Local-energy lower bounds in the Pᵉ sector of charges −2, −1, +5 with masses 4, 1, 2

Particles 1, 2 and 3 have charges −2, −1, +5 and masses 4, 1, 2, and move in continuous space. With ħ = 1,
H = p₁²/8 + p₂²/2 + p₃²/4 − 10/r₁ − 5/r₂ + 2/r₁₂,
where r₁ and r₂ are measured from particle 3 and p₃ = −p₁ − p₂.
The Pᵉ sector has L = 1 and even parity. It has no s orbitals, so its continuum starts at E∞ = −50/3, the 2p energy of the pair (1, 3), whose reduced mass is 4/3. Bound the bottom E₁ of its spectrum from below without knowing any higher level, with gaps relative to the binding energy B = E∞ − E₁.

Bounds and the final range are rounded outwards (lower ends down, upper ends up). Gaps come from the printed numbers.

Barta's inequality. Every function of the sector with L_z = 1 is A times a function of r₁, r₂, r₁₂, with wⱼ = xⱼ + iyⱼ and A = w₁z₂ − z₁w₂. Take φ = N exp(−S) with N = A, which needn't be normalizable. Writing ψ = φf gives ⟨H⟩ = ∫ |φ|² Σᵢ|∇ᵢf|²/(2mᵢ) + ⟨Hφ/φ⟩, so E₁ is at least the infimum of the local energy Hφ/φ = V + Σᵢ(ΔᵢS − |∇ᵢS|² + 2∇ᵢS·∇ᵢN/N)/(2mᵢ), as the kinetic energy annihilates N. The poles of the potential V cancel if S's slope in each distance is exactly that pair's reduced mass times its attraction, divided by 1 plus the order of N's zero where that pair meets, here (4/3) × 10/2, (2/3) × 5/2 and −0.8 × 2/2. That gives S₀ = (20/3)r₁ + (5/3)r₂ − 0.8r₁₂ and, with θᵢ the angle at particle i,
Hφ/φ = −19.15 + (4/3) cos θ₁ + (4/3) cos θ₂ − (50/9) cos θ₃.
This is least on a straight line, since a stationary triangle would need all three cosines' coefficients to share a strict sign. With particle 1, 2 or 3 in the middle it is −4447/180, −4447/180 or −1967/180, so E₁ ≥ −4447/180. Dropping the repulsion and p₃² gives −53.125, which is worse. From above, 140 Hylleraas terms give E₁ ≤ −17.60901, which sets the scale B ≈ 0.9423.

Cubic corrections. Take S = S₀ + P/(ℓ² + r₁² + r₂²) with ℓ = 0.6, where the cubic P leaves those slopes unchanged wherever two particles meet. Hφ/φ is concave in P, so the best P solves a convex problem. Its terms were dropped one at a time, always the one least missed on a sample of triangles. The table admits them in the reverse order, and gives the best bound so far:
term added | E₁ ≥ | gap/B
r₁₂² | −4447/180 | 7.5
r₂(r₁² − r₁₂²) | −4447/180 | 7.5
r₁³ | −21.5 | 4.1
[r₁r₂(r₁ + r₂ − r₁₂) + r₁₂(r₁² + r₂²)/2] | −21.06 | 3.7
r₂³ | −20.55 | 3.1
r₁(r₂² − r₁₂²) | −20.19 | 2.7
r₁₂³ | −18.8 | 1.3
r₂² | −18.76 | 1.2
r₁² | −18.333 | 0.77
r₁₂(r₁² − r₂²) | −18.308 | 0.74
With all the terms, ℓ = 0.2 gives −18.551, ℓ = 1 gives −18.395, ℓ = 3 gives −19.89 and ℓ = 7 gives −21.95.

Certificates. Clearing denominators turns Hφ/φ − E into a polynomial of degree 11, and its Bernstein coefficients are checked to be nonnegative on boxes of size and shape that cover all triangles, however large. With P's coefficients rounded, which can cost a little,
P = 0.66r₁₂² − 0.97r₁³ − 0.5r₂(r₁² − r₁₂²) proves E₁ ≥ −21.51;
P = 0.38r₁₂² − 2r₁³ − 0.33r₂³ − 0.46r₁(r₂² − r₁₂²) − 0.48r₂(r₁² − r₁₂²) + 0.53[r₁r₂(r₁ + r₂ − r₁₂) + r₁₂(r₁² + r₂²)/2] proves E₁ ≥ −20.22;
P = 1.053r₁² + 0.3871r₂² + 0.1831r₁₂² − 2.35r₁³ − 0.7838r₂³ − 0.397r₁₂³ − 0.8628r₁(r₂² − r₁₂²) − 1.145r₂(r₁² − r₁₂²) + 1.144[r₁r₂(r₁ + r₂ − r₁₂) + r₁₂(r₁² + r₂²)/2] proves E₁ ≥ −18.333. On a few triangles, the local energy of S₀ compares as follows with that for the last P, whose three parts use the unrounded slopes:
r₁, r₂, r₁₂ | Hφ/φ for S₀ | S's three slopes | V | terms linear in S | quadratic term | Hφ/φ
0.2, 0.4, 0.4 | −19.04 | 6.88, 1.72, 0.0629 | −57.50 | 63.98 | −21.54 | −15.06
0.2, 0.4, 0.6 | −10.93 | 6.97, 1.93, 0.219 | −59.17 | 67.13 | −15.10 | −7.14
0.2, 1, 1.2 | −10.93 | 6.74, 0.953, 0.809 | −53.3333 | 54.3847 | −17.0661 | −16.0147
0.4, 0.2, 0.2 | −24.71 | 6.16, 1.77, −0.303 | −40.0000 | 45.2453 | −22.1736 | −16.9283
0.4, 2, 2 | −18.27 | 6.54, 0.525, 0.964 | −26.5000 | 26.1715 | −17.6551 | −17.9836
0.6, 0.8, 1 | −17.28 | 5.63, 1.30, 0.719 | −20.92 | 18.93 | −14.85 | −16.84
0.8, 1, 0.2 | −24.71 | 5.64, 1.46, −0.409 | −7.50 | 10.03 | −17.70 | −15.17
1, 0.4, 0.8 | −21.94 | 4.44, 2.00, 0.417 | −20.000 | 23.113 | −13.565 | −10.452

What holds the cubic bound down at ℓ = 0.6. The dual optimum (uncertified) is a distribution over the triangles where Hφ/φ is least. Each row merges nearby triangles and shows the heaviest:
weight | r₁, r₂, r₁₂
69% | 0.37, 1.09, 1.20
13% | infinitely large, as 1.00 : 1.00 : ≈ 0 (flat)
12% | 0.147, 0.909, 0.762 (flat)
3% | 0.326, 0.326, ≈ 0 (flat)
2% | 0.408, ≈ 0, 0.408 (flat)
1% | infinitely large, as ≈ 0 : 1.00 : 1.00 (flat)
< 1% | all others

Higher degrees. Take S = S₀ + P/(ℓ² + r₁² + r₂²)ⁿ, with P of degree 2n + 1 and ℓ from a coarse scan:
n | coefficients | ℓ | E₁ ≥ | gap/B | seconds
1 | 10 | 0.6 | −18.308 | 0.74 | 1
2 | 40 | 0.4 | −17.6427 | 0.036 | 9
3 | 98 | 0.6 | −17.61234 | 0.0035 | 70
So −17.61234 ≤ E₁ ≤ −17.60901. The binding energy lies between 0.94234 and 0.94568.